Charge transfer with three strictly correlated electrons on 9 sites of a kagome lattice

A finite lattice model has three electrons, at most one per site. Along two unit vectors at 60°, the sites are A (2,0), B (4,0), C (0,1), D (1,1), E (2,1), F (3,1), G (0,2), H (2,2), J (0,3):

     A   B
  C D E F
   G   H
    J

The Coulomb pair energy 60/r is rounded to w = 60, 35, 30, 23, 20, 17, 17 at squared distances r² = 1, 3, 4, 7, 9, 12, 13. For 0 ≤ x ≤ 0.6 the mean occupations are ρ = A 0.3, B 0.3, C x, D 0.2, E 0.2 + x, F 0.4, G 0.6 − x, H 0.6 − x, J 0.4. A plan is a mixture of configurations (lists of occupied sites) with these means, and V(x) is the least mean repulsion of any plan.

The pair energies are
   B  C  D  E  F  G  H  J
A 30 35 60 60 35 30 30 23
B    17 23 35 60 17 30 17
C       60 30 20 60 23 30
D          60 30 60 35 35
E             60 35 60 30
F                23 60 23
G                   30 60
H                      35

Lower bounds. For a potential u on the sites, let c be the least of repulsion minus summed u over the 84 configurations. Averaging over a plan gives V(x) ≥ c + Σ u_i ρ_i(x), a line of slope u_C + u_E − u_G − u_H. Each u below is optimal at the stated x, and a configuration that attains c is in brackets.
1. At x = 0, u = (13, 0, 5, 20, 45, 31, 14, 35, 9) has c = 81 − 53 = 28 (AFJ) and Σuρ = 62.3 + x, so V ≥ 90.3 + x.
2. At x = 0.6, u = (43, 0, 20, 55, 65, 28, 20, 28, 8) has c = 125 − 128 = −3 (ACE) and Σuρ = 80.1 + 37x, so V ≥ 77.1 + 37x.
3. Lines 1 and 2 cross at x ≈ 0.37, where u = (32, 0, 9, 39, 60, 28, 14, 31, 8) has c = 113 − 100 = 13 (AEJ) and Σuρ = 70.8 + 24x, so V ≥ 83.8 + 24x.
4. Lines 1 and 3 cross at x ≈ 0.28, where u = (15, 0, 7, 22, 43, 27, 12, 31, 7) has c = 81 − 49 = 32 (AFJ) and Σuρ = 56.9 + 7x, so V ≥ 88.9 + 7x.
5. Lines 2 and 3 cross at x ≈ 0.52, where u = (41, 0, 18, 53, 65, 28, 20, 30, 8) has c = 88 − 89 = −1 (ACH) and Σuρ = 80.3 + 33x, so V ≥ 79.3 + 33x.
6. Lines 1 and 4 cross at x ≈ 0.23, where u = (13, 0, 5, 20, 43, 29, 12, 33, 7) has c = 81 − 49 = 32 (AFJ) and Σuρ = 57.9 + 3x, so V ≥ 89.9 + 3x.

Upper bounds. At both ends, and wherever the highest line changes, a plan attains it:
x = 0: 0.3 AGH + 0.3 BGH + 0.2 DFJ + 0.2 EFJ costs 0.3·90 + 0.3·77 + 0.2·88 + 0.2·113 = 90.3.
Lines 1 and 6, x = 0.4/2 = 0.2: 0.2 AFJ + 0.2 BEG + 0.2 CEH + 0.2 DFJ + 0.1 AGH + 0.1 BGH costs 0.2·81 + 0.2·87 + 0.2·113 + 0.2·88 + 0.1·90 + 0.1·77 = 90.5.
Lines 6 and 4, x = 1/4 = 0.25: 0.25 BEG + 0.2 AFJ + 0.2 CEH + 0.2 DFJ + 0.1 AGH + 0.05 BCH costs 0.25·87 + 0.2·81 + 0.2·113 + 0.2·88 + 0.1·90 + 0.05·70 = 90.65.
Lines 4 and 3, x = 5.1/17 = 0.3: 0.2 AFJ + 0.2 BEG + 0.2 CEH + 0.2 DFJ + 0.1 AGH + 0.1 BCE costs 0.2·81 + 0.2·87 + 0.2·113 + 0.2·88 + 0.1·90 + 0.1·82 = 91.
Lines 3 and 5, x = 4.5/9 = 0.5: 0.3 BCE + 0.2 AEJ + 0.2 CEF + 0.2 DFJ + 0.1 AGH costs 0.3·82 + 0.2·113 + 0.2·110 + 0.2·88 + 0.1·90 = 95.8.
Lines 5 and 2, x = 2.2/4 = 0.55: 0.3 BCE + 0.2 AEJ + 0.2 CEF + 0.15 DFJ + 0.05 ACH + 0.05 AFG + 0.05 DEJ costs 0.3·82 + 0.2·113 + 0.2·110 + 0.15·88 + 0.05·88 + 0.05·88 + 0.05·125 = 97.45.
x = 0.6: 0.3 BCE + 0.2 AEJ + 0.2 CEF + 0.2 DFJ + 0.1 ACE costs 0.3·82 + 0.2·113 + 0.2·110 + 0.2·88 + 0.1·125 = 99.3.
Mixing neighbouring plans attains it in between, so V is exact throughout. Its greatest sag below its end-to-end chord is 3.8, and relative to that the largest gap was 51% with 2 lines, 7.8% with 3, 3.6% with 4 and 1.8% with 5.

At a kink two potentials are optimal, so their difference stops a combination of counts n from fluctuating:
x | slope | in every optimal plan
0.2 | 1 → 3 | n(ABCD) = 1
0.25 | 3 → 7 | n(ACD) − n(FH) = 0
0.3 | 7 → 24 | 17n(BH) + 16n(FJ) + 15n(CG) = 32, and also n(ADE) = 1
0.5 | 24 → 33 | 14n(D) + 9n(AC) + 6n(G) + 5n(E) − n(H) = 14, and also n(ACD) = 1
0.55 | 33 → 37 | n(ACD) − n(H) = 1
For any bias b between 7 and 24, V(x) − bx is least at x = 0.3.